From DG towards DQG, one inequality at a time: SiCl₂, (6e, 6o)

The model geometry is C2v, with these bond lengths in Å: each Si–Cl 2.09. Angle: Cl1–Si–Cl2 101°. H is the Coulomb Hamiltonian of 6 electrons in the 6 natural orbitals of a ¹A₁ CASSCF/cc-pVTZ solution, with 21 inner orbitals (10 a₁, 2 a₂, 2 b₁, 7 b₂) kept full. This finite model is defined by its integrals in double precision, and its lower bounds say nothing about the continuum.

Orbitals (C2v labels; main atomic weights; outer means beyond the valence shells):
1 (b₁): π(Si–Cl); Cl 3p 88%, Si 3p 11%
2 (b₂): σ(Si–Cl); Cl 3p 79%, Si 3p 19%
3 (a₁): on Si; Si 3s 66%, Si 3p 29%
4 (b₁): Si 3pπ
5 (b₂): σ*(Si–Cl); Si 3p 64%, Cl 3p 13%, non-valence 18%
6 (a₁): partly outer

The determinant Φ with occupations |222000⟩ lies at −1208.0547 hartree. E is H's lowest singlet eigenvalue, in millihartree (mEh) from there, and −E will be called the correlation energy. Starting from the DG lower bound, how much does each short violated inequality of type Q buy?

Energy bounds are rounded outwards (lower ones down, upper ones up). The gaps and percentages that follow come from the printed numbers.

⟨H⟩ is linear in the one- and two-electron density matrices (the moments), so its minimum under conditions that every state obeys is a lower bound, here certified in interval arithmetic. The minimizing moments are called the optimum. With annihilators a, occupations n = a†a and their total N, ⟨B†B⟩ ≥ 0 for any linear combination B of monomials aa (D), a†a† (Q) or a†a (G). The moments are spin-invariant, and obey the sum rules ⟨X(N − 6)⟩ = ⟨XS_z⟩ = 0 for X = 1 or a†a.

Full CI (55 ¹A₁ functions) gives a state Ψ with the leading weights |222000⟩ 0.947, |220200⟩ 0.033, |220020⟩ 0.012, |220002⟩ 0.0052, |211011⟩ 0.00098, |121101⟩ 0.00080 and occupations 1.998, 1.997, 1.898, 0.068, 0.026, 0.012. Ψ proves E ≤ −39.651 and is numerically exact, so a lower bound's gap to that is its own slack. DG gives E ≥ −41.146, a gap of 3.8% of the correlation energy, and DQG gives E ≥ −40.245 (1.5%, in 0.04 s). Each step below finds a few monomials that expose a violation in the last optimum, imposes the condition on all their combinations (a small block of its matrix), and minimizes again. Progress is given as a share of the way from DG to DQG. Moments are uncertified, and those of the DG optimum include the occupations 1.993, 1.993, 1.903, 0.069, 0.027, 0.014.

Step 1. The optimum violates Q on orbitals 1 [π(Si–Cl)] and 2 [σ(Si–Cl)]. For B = a†₁↑a†₂↑, B†B = (1−n₁↑)(1−n₂↑) = 1 − n₁↑ − n₂↑ + n₁↑n₂↑ has the rounded mean 0.000 in Ψ, but −0.002 in that optimum. Then E ≥ −40.901, up by 0.245, and 27% of the way.

Step 2. The optimum violates Q on orbital 1 [π(Si–Cl)]. For B = a†₁↑a†₁↓, B†B = (1−n₁↑)(1−n₁↓) = 1 − n₁↑ − n₁↓ + n₁↑n₁↓ has the mean 0.0002 in Ψ, but −0.0007 in that optimum. Then E ≥ −40.879, up by 0.022, and 30% of the way.

Step 3. The optimum violates Q on orbitals 1 [π(Si–Cl)] and 2 [σ(Si–Cl)]. Take B₁ = a†₂↑a†₂↓ and B₂ = a†₁↑a†₁↓.
rounded mean of | Ψ | after step 2
B₁†B₁ = (1−n₂↑)(1−n₂↓) = 1 − n₂↑ − n₂↓ + n₂↑n₂↓ | 0.0005 | 0.0002
B₂†B₂ = (1−n₁↑)(1−n₁↓) = 1 − n₁↑ − n₁↓ + n₁↑n₁↓ | 0.0002 | 0.0000
B₁†B₂ = a₂↓a₂↑a†₁↑a†₁↓ = a†₁↑a†₁↓a₂↓a₂↑ | 0.0001 | −0.0012
In the last column B₂ has a mean square of about zero, which by Cauchy–Schwarz leaves no room for such a cross term. For B = B₁ + B₂, ⟨B†B⟩ = 0.0002 + 0.0000 − 2×0.0012 = −0.0022, against 0.0009 in Ψ. Then E ≥ −40.816, up by 0.063, and 37% of the way.

Step 4. The optimum violates Q on orbitals 2 [σ(Si–Cl)] and 5 [σ*(Si–Cl)]. Take B₁ = a†₅↑a†₅↓ and B₂ = a†₂↑a†₂↓.
rounded mean of | Ψ | after step 3
B₁†B₁ = (1−n₅↑)(1−n₅↓) = 1 − n₅↑ − n₅↓ + n₅↑n₅↓ | 0.9861 | 0.9858
B₂†B₂ = (1−n₂↑)(1−n₂↓) = 1 − n₂↑ − n₂↓ + n₂↑n₂↓ | 0.0005 | 0.0003
B₁†B₂ = a₅↓a₅↑a†₂↑a†₂↓ = a†₂↑a†₂↓a₅↓a₅↑ | −0.0205 | −0.0273
In the last column the cross term's size exceeds the Cauchy–Schwarz limit √(0.9858×0.0003) = 0.0172. For B = B₁ + 24B₂, ⟨B†B⟩ = 0.9858 + 576×0.0003 − 48×0.0273 = −0.1518, against 0.2901 in Ψ. Then E ≥ −40.792, up by 0.024, and 39% of the way.

Step 5. The optimum violates Q on orbitals 1 [π(Si–Cl)], 3 [on Si] and 4 [Si 3pπ]. Take B₁ = a†₄↑a†₄↓, B₂ = a†₃↑a†₃↓ and B₃ = a†₁↑a†₁↓.
rounded mean of | Ψ | after step 4
B₁†B₁ = (1−n₄↑)(1−n₄↓) = 1 − n₄↑ − n₄↓ + n₄↑n₄↓ | 0.9654 | 0.9647
B₂†B₂ = (1−n₃↑)(1−n₃↓) = 1 − n₃↑ − n₃↓ + n₃↑n₃↓ | 0.0500 | 0.0489
B₃†B₃ = (1−n₁↑)(1−n₁↓) = 1 − n₁↑ − n₁↓ + n₁↑n₁↓ | 0.0002 | 0.0002
B₁†B₂ = a₄↓a₄↑a†₃↑a†₃↓ = a†₃↑a†₃↓a₄↓a₄↑ | −0.1767 | −0.1777
B₁†B₃ = a₄↓a₄↑a†₁↑a†₁↓ = a†₁↑a†₁↓a₄↓a₄↑ | −0.0129 | −0.0191
B₂†B₃ = a₃↓a₃↑a†₁↑a†₁↓ = a†₁↑a†₁↓a₃↓a₃↑ | 0.0027 | 0.0003
For B = B₁ + 3B₂ + 14B₃, the last column gives ⟨B†B⟩ = 0.9647 + 9×0.0489 + 196×0.0002 − 6×0.1777 − 28×0.0191 + 84×0.0003 = −0.1318, against 0.2600 in Ψ. Then E ≥ −40.764, up by 0.028, and 42% of the way.

Step 6. The optimum violates Q on orbitals 1 [π(Si–Cl)], 2 [σ(Si–Cl)], 4 [Si 3pπ] and 5 [σ*(Si–Cl)]. Take B₁ = a†₄↑a†₅↑ and B₂ = a†₁↑a†₂↑.
rounded mean of | Ψ | after step 5
B₁†B₁ = (1−n₄↑)(1−n₅↑) = 1 − n₄↑ − n₅↑ + n₄↑n₅↑ | 0.95320 | 0.95300
B₂†B₂ = (1−n₁↑)(1−n₂↑) = 1 − n₁↑ − n₂↑ + n₁↑n₂↑ | 0.00015 | 0.00000
B₁†B₂ = a₅↑a₄↑a†₁↑a†₂↑ = a†₁↑a†₂↑a₅↑a₄↑ | −0.01135 | −0.01615
In the last column B₂ has a mean square of about zero, which by Cauchy–Schwarz leaves no room for such a cross term. For B = B₁ + 37B₂, ⟨B†B⟩ = 0.95300 + 1369×0.00000 − 74×0.01615 = −0.24210, against 0.31865 in Ψ. Then E ≥ −40.701, up by 0.063, and 49% of the way.

Step 7. The optimum violates Q on orbitals 1 [π(Si–Cl)], 2 [σ(Si–Cl)] and 5 [σ*(Si–Cl)]. Take B₁ = a†₅↑a†₅↓, B₂ = a†₂↑a†₂↓ and B₃ = a†₁↑a†₁↓.
rounded mean of | Ψ | after step 6
B₁†B₁ = (1−n₅↑)(1−n₅↓) = 1 − n₅↑ − n₅↓ + n₅↑n₅↓ | 0.98609 | 0.98578
B₂†B₂ = (1−n₂↑)(1−n₂↓) = 1 − n₂↑ − n₂↓ + n₂↑n₂↓ | 0.00049 | 0.00070
B₃†B₃ = (1−n₁↑)(1−n₁↓) = 1 − n₁↑ − n₁↓ + n₁↑n₁↓ | 0.00020 | 0.00036
B₁†B₂ = a₅↓a₅↑a†₂↑a†₂↓ = a†₂↑a†₂↓a₅↓a₅↑ | −0.02046 | −0.02623
B₁†B₃ = a₅↓a₅↑a†₁↑a†₁↓ = a†₁↑a†₁↓a₅↓a₅↑ | −0.00198 | −0.00366
B₂†B₃ = a₂↓a₂↑a†₁↑a†₁↓ = a†₁↑a†₁↓a₂↓a₂↑ | 0.00007 | −0.00050
For B = B₁ + 22B₂ + 17B₃, the last column gives ⟨B†B⟩ = 0.98578 + 484×0.00070 + 289×0.00036 − 44×0.02623 − 34×0.00366 − 748×0.00050 = −0.22394, against 0.36585 in Ψ. Then E ≥ −40.666, up by 0.035, and 53% of the way.

Step 8. The optimum violates Q on orbitals 1 [π(Si–Cl)] and 4 [Si 3pπ]. Take B₁ = a†₁↑a†₄↓ and B₂ = a†₁↑a†₁↓.
rounded mean of | Ψ | after step 7
B₁†B₁ = (1−n₁↑)(1−n₄↓) = 1 − n₁↑ − n₄↓ + n₁↑n₄↓ | 0.00063 | 0.00081
B₂†B₂ = (1−n₁↑)(1−n₁↓) = 1 − n₁↑ − n₁↓ + n₁↑n₁↓ | 0.00020 | 0.00034
B₁†B₂ = −(1 − n₁↑)a†₁↓a₄↓ | −0.00008 | −0.00068
In the last column the cross term's size exceeds the Cauchy–Schwarz limit √(0.00081×0.00034) = 0.00052. For B = B₁ + B₂, ⟨B†B⟩ = 0.00081 + 0.00034 − 2×0.00068 = −0.00021, against 0.00067 in Ψ. Then E ≥ −40.663, up by 0.003, and 54% of the way.

Step 9. The optimum violates Q on orbitals 2 [σ(Si–Cl)], 5 [σ*(Si–Cl)] and 6 [partly outer]. Take B₁ = a†₆↑a†₆↓, B₂ = a†₅↑a†₅↓ and B₃ = a†₂↑a†₂↓.
rounded mean of | Ψ | after step 8
B₁†B₁ = (1−n₆↑)(1−n₆↓) = 1 − n₆↑ − n₆↓ + n₆↑n₆↓ | 0.99296 | 0.99248
B₂†B₂ = (1−n₅↑)(1−n₅↓) = 1 − n₅↑ − n₅↓ + n₅↑n₅↓ | 0.98609 | 0.98587
B₃†B₃ = (1−n₂↑)(1−n₂↓) = 1 − n₂↑ − n₂↓ + n₂↑n₂↓ | 0.00049 | 0.00074
B₁†B₂ = a₆↓a₆↑a†₅↑a†₅↓ = a†₅↑a†₅↓a₆↓a₆↑ | 0.00794 | 0.00846
B₁†B₃ = a₆↓a₆↑a†₂↑a†₂↓ = a†₂↑a†₂↓a₆↓a₆↑ | −0.00660 | −0.01885
B₂†B₃ = a₅↓a₅↑a†₂↑a†₂↓ = a†₂↑a†₂↓a₅↓a₅↑ | −0.02046 | −0.02462
For B = B₁ + B₂ + 36B₃, the last column gives ⟨B†B⟩ = 0.99248 + 0.98587 + 1296×0.00074 + 2×0.00846 − 72×0.01885 − 72×0.02462 = −0.17553, against 0.68165 in Ψ. Then E ≥ −40.650, up by 0.013, and 55% of the way.

Step 10. The optimum violates Q on orbitals 1 [π(Si–Cl)], 3 [on Si], 4 [Si 3pπ] and 6 [partly outer]. Take B₁ = a†₃↓a†₆↑, B₂ = a†₁↑a†₄↓ and B₃ = a†₁↑a†₁↓.
rounded mean of | Ψ | after step 9
B₁†B₁ = (1−n₃↓)(1−n₆↑) = 1 − n₃↓ − n₆↑ + n₃↓n₆↑ | 0.04558 | 0.04481
B₂†B₂ = (1−n₁↑)(1−n₄↓) = 1 − n₁↑ − n₄↓ + n₁↑n₄↓ | 0.00063 | 0.00080
B₃†B₃ = (1−n₁↑)(1−n₁↓) = 1 − n₁↑ − n₁↓ + n₁↑n₁↓ | 0.00020 | 0.00043
B₁†B₂ = a₆↑a₃↓a†₁↑a†₄↓ = a†₁↑a†₄↓a₆↑a₃↓ | −0.00298 | −0.00312
B₁†B₃ = a₆↑a₃↓a†₁↑a†₁↓ = a†₁↑a†₁↓a₆↑a₃↓ | 0.00019 | −0.00110
B₂†B₃ = −(1 − n₁↑)a†₁↓a₄↓ | −0.00008 | −0.00059
For B = B₁ + 7B₂ + 8B₃, the last column gives ⟨B†B⟩ = 0.04481 + 49×0.00080 + 64×0.00043 − 14×0.00312 − 16×0.00110 − 112×0.00059 = −0.01583, against 0.04161 in Ψ. Then E ≥ −40.644, up by 0.006, and 56% of the way.

Some later steps, taken in the same way:
step | type | the block's lowest eigenvalue | E ≥ | of the way | gap over −E
15 | Q | −0.00013 | −40.629 | 57% | 2.5%
20 | Q | −0.000031 | −40.618 | 59% | 2.4%
24 | Q | −0.000002 | −40.616 | 59% | 2.4%

At step 10, withdrawing the block of step 1, 2, 3, 4, 5, 6, 7, 8, 9 or 10 would cost under 0.001, under 0.001, under 0.001, under 0.001, 0.016, 0.061, 0.020, under 0.001, 0.010 or 0.006 mEh. After step 24 the search finds nothing more to add. After step 24, the whole matrix still has an eigenvalue of −0.0054 in Q.